Charge transfer with three strictly correlated electrons on 7 sites of a triangular lattice

A finite lattice model has three electrons, at most one per site. Along two unit vectors at 60°, the sites are A (1,0), B (0,1), C (5,0), D (3,1), E (4,1), F (5,1), G (5,2):

   A       C
  B     D E F
             G

The softened Coulomb pair energy 300/√(r² + 9) is rounded to w = 95, 87, 83, 75, 71, 64, 60, 55, 51, 49, 47 at squared distances r² = 1, 3, 4, 7, 9, 13, 16, 21, 25, 28, 31. For 0 ≤ x ≤ 0.7 the mean occupations are ρ = A x, B x, C 0.7 − x, D 0.3, E 0.5, F 1 − x, G 0.5. A plan is a mixture of configurations (lists of occupied sites) with these means, and V(x) is the least mean repulsion of any plan.

The pair energies are
   B  C  D  E  F  G
A 95 60 75 64 55 49
B    55 71 60 51 47
C       87 95 95 83
D          95 83 75
E             95 87
F                95

Lower bounds. For a potential u on the sites, let c be the least of repulsion minus summed u over the 35 configurations. Averaging over a plan gives V(x) ≥ c + Σ u_i ρ_i(x), a line of slope u_A + u_B − u_C − u_F. Each u below is optimal at the stated x, and a configuration that attains c is in brackets.
1. At x = 0, u = (9, 0, 83, 63, 84, 92, 72) has c = 210 − 184 = 26 (ACF) and Σuρ = 247 − 166x, so V ≥ 273 − 166x.
2. At x = 0.7, u = (25, 19, 16, 29, 30, 12, 0) has c = 219 − 74 = 145 (ABE) and Σuρ = 46.9 + 16x, so V ≥ 191.9 + 16x.
3. Lines 1 and 2 cross at x ≈ 0.45, where u = (8, 0, 54, 61, 62, 61, 47) has c = 192 − 109 = 83 (ACG) and Σuρ = 171.6 − 107x, so V ≥ 254.6 − 107x.
4. Lines 1 and 3 cross at x ≈ 0.31, where u = (8, 0, 77, 62, 82, 85, 67) has c = 214 − 175 = 39 (AEF) and Σuρ = 232 − 154x, so V ≥ 271 − 154x.
5. Lines 2 and 3 cross at x ≈ 0.51, where u = (20, 13, 17, 24, 25, 13, 0) has c = 201 − 46 = 155 (ABF) and Σuρ = 44.6 + 3x, so V ≥ 199.6 + 3x.
6. Lines 1 and 4 cross at x ≈ 0.17, where u = (8, 0, 79, 62, 84, 89, 69) has c = 214 − 181 = 33 (AEF) and Σuρ = 239.4 − 160x, so V ≥ 272.4 − 160x.
7. Lines 3 and 4 cross at x ≈ 0.35, where u = (8, 0, 76, 61, 81, 83, 66) has c = 192 − 150 = 42 (ACG) and Σuρ = 228 − 151x, so V ≥ 270 − 151x.
8. Lines 2 and 5 cross at x ≈ 0.59, where u = (20, 14, 16, 24, 25, 12, 0) has c = 201 − 46 = 155 (ABF) and Σuρ = 42.9 + 6x, so V ≥ 197.9 + 6x.
9. Lines 4 and 6 cross at x ≈ 0.23, where u = (8, 0, 79, 64, 84, 87, 67) has c = 214 − 179 = 35 (AEF) and Σuρ = 237 − 158x, so V ≥ 272 − 158x.

Upper bounds. At both ends, and wherever the highest line changes, a plan attains it:
x = 0: 0.5 CEF + 0.3 DFG + 0.2 CFG costs 0.5·285 + 0.3·253 + 0.2·273 = 273.
Lines 1 and 6, x = 0.6/6 = 0.1: 0.4 CEF + 0.3 DFG + 0.1 AFG + 0.1 BCF + 0.1 CEG costs 0.4·285 + 0.3·253 + 0.1·199 + 0.1·201 + 0.1·265 = 256.4.
Lines 6 and 9, x = 0.4/2 = 0.2: 0.3 DFG + 0.2 AEF + 0.2 BCF + 0.2 CEG + 0.1 CEF costs 0.3·253 + 0.2·214 + 0.2·201 + 0.2·265 + 0.1·285 = 240.4.
Lines 9 and 4, x = 1/4 = 0.25: 0.25 AEF + 0.25 DFG + 0.2 BCF + 0.2 CEG + 0.05 BEF + 0.05 CDG costs 0.25·214 + 0.25·253 + 0.2·201 + 0.2·265 + 0.05·206 + 0.05·245 = 232.5.
Lines 4 and 7, x = 1/3: 0.3 BEF + 0.3 CDG + 1/6 AEF + 1/6 AFG + 1/30 BCF + 1/30 CEG costs 0.3·206 + 0.3·245 + (1/6)·214 + (1/6)·199 + (1/30)·201 + (1/30)·265 = 659/3.
Lines 7 and 3, x = 15.4/44 = 0.35: 0.35 BEF + 0.3 CDG + 0.15 AEF + 0.15 AFG + 0.05 ACG costs 0.35·206 + 0.3·245 + 0.15·214 + 0.15·199 + 0.05·192 = 217.15.
Lines 3 and 5, x = 55/110 = 0.5: 0.5 BEF + 0.3 ADG + 0.2 ACG costs 0.5·206 + 0.3·199 + 0.2·192 = 201.1.
Lines 5 and 8, x = 1.7/3 = 17/30: 0.3 ADG + 0.3 BEF + 2/15 ABF + 2/15 AEG + 1/15 BCE + 1/15 BCG costs 0.3·199 + 0.3·206 + (2/15)·201 + (2/15)·200 + (1/15)·210 + (1/15)·185 = 201.3.
Lines 8 and 2, x = 6/10 = 0.6: 0.2 ABF + 0.2 ADG + 0.2 AEG + 0.2 BEF + 0.1 BCE + 0.1 BDG costs 0.2·201 + 0.2·199 + 0.2·200 + 0.2·206 + 0.1·210 + 0.1·193 = 201.5.
x = 0.7: 0.2 ABE + 0.2 ABF + 0.2 AEG + 0.2 BDG + 0.1 ADG + 0.1 BEF costs 0.2·219 + 0.2·201 + 0.2·200 + 0.2·193 + 0.1·199 + 0.1·206 = 203.1.
Mixing neighbouring plans attains it in between, so V is exact throughout. Its greatest sag below its end-to-end chord is 21.97, and relative to that the largest gap was 36% with 2 lines, 7.9% with 3, 4.9% with 4, 1.8% with 5, 0.35% with 6 or 7 and 0.30% with 8.

At a kink two potentials are optimal, so their difference stops a combination of counts n from fluctuating:
x | slope | in every optimal plan
0.1 | −166 → −160 | 3n(BE) + 2n(AD) − n(C) = 2, and also n(CFG) = 2
0.2 | −160 → −158 | n(D) − n(FG) = −1
0.25 | −158 → −154 | n(ABG) = 1
1/3 | −154 → −151 | n(AB) − n(F) = 0
0.35 | −151 → −107 | 22n(CF) + 19n(EG) = 41
0.5 | −107 → 3 | 50n(B) + 49n(A) − 10n(G) − 11n(F) = 39, and also n(AB) = 1
17/30 | 3 → 6 | n(B) − n(CF) = 0
0.6 | 6 → 16 | n(CFG) = 1
For any bias b between −107 and 3, V(x) − bx is least at x = 0.5.